A spin-6 Bose gas with collision energies 0, 3, 2, 5, 5, 3, 2: bounds for all particle numbers

N bosons of spin f = 6 share one spatial mode, so each has 13 states. With n_F the number of pairs of total spin F = 0, 2, 4, 6, 8, 10, 12,
H = 3 n₂ + 2 n₄ + 5 n₆ + 5 n₈ + 3 n₁₀ + 2 n₁₂.
Bound the ground-state energy E_N for every N, and the energy per pair e = lim 2E_N/N².

After allowing for any numerical error, bounds are rounded outwards (lower ones down, upper ones up), and the certificate's constant and x_F terms down. Gaps and percentages come from the printed numbers.

The energy per pair is linear in the fractions x_F of pairs with each F, and any condensate bounds it from above. In one Zeeman state the x_F are squared Clebsch–Gordan coefficients, and the energies are about 2 for |6⟩, 2.478 for |5⟩, 3.267 for |4⟩, 3.521 for |3⟩, 3.040 for |2⟩, 3.066 for |1⟩ and 2.833 for |0⟩. The lowest has x = (0, 0, 0, 0, 0, 0, 1). Among all superpositions of two Zeeman states, the following have the two lowest interior minima. The state √p |5⟩ + √(1 − p) |4⟩ has (57/23) p² + (9993/3059) (1 − p)² + (102/23) p(1 − p), which is 18639/7682 ≤ 2.42633 at p = 535/668. The state √p |1⟩ + √(1 − p) |−1⟩ has at most 3.066412 p² + 3.066412 (1 − p)² + 4.154565 p(1 − p), which is at most 2.57185 at p = 1/2. A search over all 13 amplitudes finds nothing below the best of these, so e ≤ 2.00000, with x ≈ (0, 0, 0, 0, 0, 0, 1.000).

For k = 1, …, 12, the rank-k multipole's square, N + 2 Σ R_k(F) n_F with the 6j symbol R_k(F) = 13{6 6 F; 6 6 k}, isn't negative. So G_k = Σ R_k(F) x_F ≥ −1/(N − 1), which tends to 0. Minimizing over the x_F under such conditions bounds e from below. Start from e ≥ 0 at x₀ = 1, and each time impose the violated one that gains most. Only the closest runners-up are named, and bounds come from the unrounded minima.
1. G₉ = (−9044 x₀ + 4522 x₂ − 3192 x₄ + 1505 x₆ + 2762 x₈ + 349 x₁₀ + 4 x₁₂)/9044 is −1 there. Imposing G₉ ≥ 0 gives e ≥ 1.99911, at x₀ ≈ 0.00044 and x₁₂ ≈ 0.99956. In its place, G₇ (which was −1.0) would give 1.97977, G₃ (which was −1.0) would give 1.43589 and G₅ (which was −1.0) would give 1.38591.
2. G₁₁ = (−208012 x₀ + 100947 x₄ + 42504 x₆ + 5566 x₈ + 208 x₁₀ + x₁₂)/208012 is −0.00044 there. Imposing G₁₁ ≥ 0 gives e ≥ 1.99948, at x₀ ≈ 0.0003, x₄ ≈ 0.0005 and x₁₂ ≈ 0.9992.
All 12 now hold. As Σ x_F = 1,
3 x₂ + 2 x₄ + 5 x₆ + 5 x₈ + 3 x₁₀ + 2 x₁₂ ≥ 1.999482 + 1.16 G₉ + 0.843 G₁₁ + 0.003518 x₀ + 0.420518 x₂ + 0.000826 x₄ + 2.63523 x₆ + 2.623701 x₈ + 0.954911 x₁₀,
so for every N, 1.999482 N(N − 1) − 2.003 N ≤ 2E_N ≤ 2 N(N − 1). This certificate is rounded.

Unrounded, the best condensate has, for k ≤ 8, G₁ ≈ 0.86, G₂ ≈ 0.63, G₃ ≈ 0.39, G₄ ≈ 0.21, G₅ ≈ 0.092, G₆ ≈ 0.034, G₇ ≈ 0.010, G₈ ≈ 0.0024. Its excess of 0.000518 over 1.999482 comes from the certificate's terms (multiplier times value in the unrounded state), led by 1.16·0.000442 for G₉ (99%).

Any q of the bosons have at least the q-particle ground energy, so that energy per pair also bounds e. It can be taken for the plain H, or after subtracting the best multiples of the G_k.
q | levels | e ≥, plain | e ≥, with G_k | gap | time
2 | 7 | 0.00000 | 1.99948 | 0.042% | 1 ms
3 | 25 | 1.78248 | 1.99999 | 0.00080% | 0.1 s
4 | 86 | 1.78248 | 1.99999 | 0.00080% | 0.2 s
6 | 676 | 1.99999 | 1.99999 | 0.00080% | 0.5 s
Gaps are shares of 296/91 − 2.00000, the gain over the mean pair energy. So 1.99999 ≤ e ≤ 2.00000, with the lower bound from the row q = 3, whose own certificate isn't printed.

At finite N, the bounds on E_N are:
N | ≥ (same certificate) | ≥ (linear program at this N) | ≤ (diagonalization) | ≤ (condensate)
4 | 7.9 | 7.9 | 10.7 | 12.0
5 | 14.9 | 14.9 | 20.0 | 20.0
6 | 23.9 | 23.9 | 30.0 | 30.0
8 | 47.9 | 47.9 | 56.0 | 56.0
9 | 62.9 | 62.9 | 72.0 | 72.0